Ground-state bootstrap of a double well coupled to three harmonic modes

On the whole of ℝ⁴, with ħ = 1, H = ½(p_x² + p_y² + p_z² + p_w²) + V and
  V = 0.25(x² − 1)² + 3(y − x/2)² + 2(z − y)² + w² + x²w².
Bound the ground energy E₀ on both sides.

Bounds, including derived ones, are rounded outwards (lower ones down, upper ones up). Widths, growth factors and percentages come from the printed numbers, and keep two significant digits.

Expanded, V = 0.25x⁴ + x²w² + 0.25x² − 3xy + 5y² − 4yz + 2z² + w² + 0.25. The ground state is invariant under w → −w and (x, y, z) → (−x, −y, −z). The partial derivatives of V are
  V_x = x³ + 2xw² + 0.5x − 3y
  V_y = −3x + 10y − 4z
  V_z = −4y + 4z
  V_w = 2x²w + 2w
Stationarity, ⟨[H, O]⟩ = 0, gives
  O = xp_x: ⟨p_x²⟩ = ⟨x⁴⟩ + 2⟨x²w²⟩ + 0.5⟨x²⟩ − 3⟨xy⟩
  O = yp_y: ⟨p_y²⟩ = −3⟨xy⟩ + 10⟨y²⟩ − 4⟨yz⟩
  O = zp_z: ⟨p_z²⟩ = −4⟨yz⟩ + 4⟨z²⟩
  O = wp_w: ⟨p_w²⟩ = 2⟨x²w²⟩ + 2⟨w²⟩
  O = xp_y − yp_x: −⟨x³y⟩ − 2⟨xyw²⟩ − 3⟨x²⟩ + 9.5⟨xy⟩ − 4⟨xz⟩ + 3⟨y²⟩ = 0
  O = xp_z − zp_x: −⟨x³z⟩ − 2⟨xzw²⟩ − 4⟨xy⟩ + 3.5⟨xz⟩ + 3⟨yz⟩ = 0
So E₀ = ⟨ε⟩, with ε = 0.75x⁴ + 3x²w² + 0.5x² − 6xy + 10y² − 8yz + 4z² + 2w² + 0.25.

Every state has ⟨O†O⟩ ≥ 0, and the ground state also has ⟨O†[H, O]⟩ ≥ 0, as O cannot lower its energy. For O = ∂_x + W, with a polynomial W, these are ⟨P⟩ ≥ 0 and ⟨N⟩ ≥ 0, where
  P = xV_x + W² − W_x, N = ½V_xx − 2WV_x + 0.5|∇W|², and likewise in the other variables.

From below:
  O = ∂_x + 0.9x − 0.8y − 0.3z: P₁ = x⁴ + 2x²w² + 1.31x² − 4.44xy − 0.54xz + 0.64y² + 0.48yz + 0.09z² − 0.9
  O = ∂_y − 0.8x + 2.8y − 0.9z: P₂ = 0.64x² − 7.48xy + 1.44xz + 17.84y² − 9.04yz + 0.81z² − 2.8
  O = ∂_z − 0.3x − 0.9y + 1.7z: P₃ = 0.09x² + 0.54xy − 1.02xz + 0.81y² − 7.06yz + 6.89z² − 1.7
  O = ∂_w + 1.4w: P₄ = 2x²w² + 3.96w² − 1.4
  ε − 0.5P₁ − 0.5P₂ − 0.5P₃ − 0.5P₄ = 0.25x⁴ + x²w² − 0.52x² − 0.31xy + 0.06xz + 0.355y² − 0.19yz + 0.105z² + 0.02w² + 3.65
This equals 3.29 + 0.02w² + x²w² + Σ vᵀGv, where the positive pivots of G's Gaussian elimination show that it is a sum of squares:
  v = (x², 1), G = [0.25, −0.295; −0.295, 0.36], pivots ≈ 0.25, 0.012
  v = (z, y, x), G = [0.105, −0.095, 0.03; −0.095, 0.355, −0.155; 0.03, −0.155, 0.07], pivots ≈ 0.11, 0.27, 6.7×10⁻⁴
Hence E₀ ≥ 3.29.

Give weight 1 to x and w and weight 2 to y, z and each momentum. Both conditions, for all O up to a total weight, and stationarity, for products of two such O, form a semidefinite program in the moments. Its least and greatest ⟨H⟩ bound E₀, and its duals are checked exactly. The width between the bounds is relative to the zero-point energy, E₀ − min V ≈ 3.84.

constraints | free moments | lower | upper | width | seconds
⟨V⟩ with position moments only | 10 | 0 | none | — | 0.07
weight 2, without ⟨O†[H, O]⟩ ≥ 0 | 9 | 3.41 | none | — | 0.09
weight 2 (12 operators) | 9 | 3.41 | 4.38 | 0.25 | 0.1
weight 3 (28 operators) | 36 | 3.8363 | 3.890 | 0.014 | 0.3
weight 4 (72 operators) | 77 | 3.842075 | 3.842164 | 2.3×10⁻⁵ | 2
weight 5 (144 operators) | 226 | 3.84210051 | 3.84210083 | 8.3×10⁻⁸ | 36

Trial states give E₀ ≤ 4.19 (Hartree product) and E₀ ≤ 3.84210074 (15 oscillator states a variable). The bootstrap's upper bound passes the first at weight 3.

With constraints left out at weight 4, each bound's distance from the opposite end of the best interval, [3.84210051, 3.84210074], grows by the factor in brackets:

restriction | lower | upper
no product of two momenta | 3.84181 (×11) | 3.8433 (×19)
no O above weight 2 mixes variables | 3.818 (×940) | 3.95 (×1700)
⟨O†O⟩ only to weight 3 | 3.84182 (×11) | 3.8447 (×41)
no O of weight 4 acts on x | 3.8389 (×120) | 3.859 (×270)
no O of weight 4 acts on y | 3.84197 (×5.1) | 3.8439 (×28)

The same constraints bound other means. The further columns are uncertified.

mean of | certified at weight 4 | a loose optimum at weight 2, without ⟨O†[H, O]⟩ ≥ 0 | Hartree product state
x² | [0.50716, 0.50758] | 1.14 | 0.35
y² | [0.25875, 0.25886] | 0.40 | 0.16
z² | [0.37163, 0.37173] | 0.51 | 0.25
w² | [0.29621, 0.29635] | 0.35 | 0.30
xy | [0.17359, 0.17380] | 0.48 | 0 within 10⁻⁴
z²w² | [0.10795, 0.10798] | not fixed | 0.076
y²w² | [0.07378, 0.07382] | not fixed | 0.048
x⁴ | [0.68053, 0.68102] | 1.31 | 0.34
p_x² | [0.67534, 0.67544] | 0.45 | 0.73

The covariance of x and y is in [0.17359, 0.17380], so they are correlated. The variance of w is at least 0.296, so the dipole sum rule makes its polarizability at least 4 × 0.296² ≥ 0.350. A Gaussian with variances 0.34, 0.16, 0.25 and 0.31 gives E₀ ≤ 4.190, above the best upper bound by 9.1% of the zero-point energy.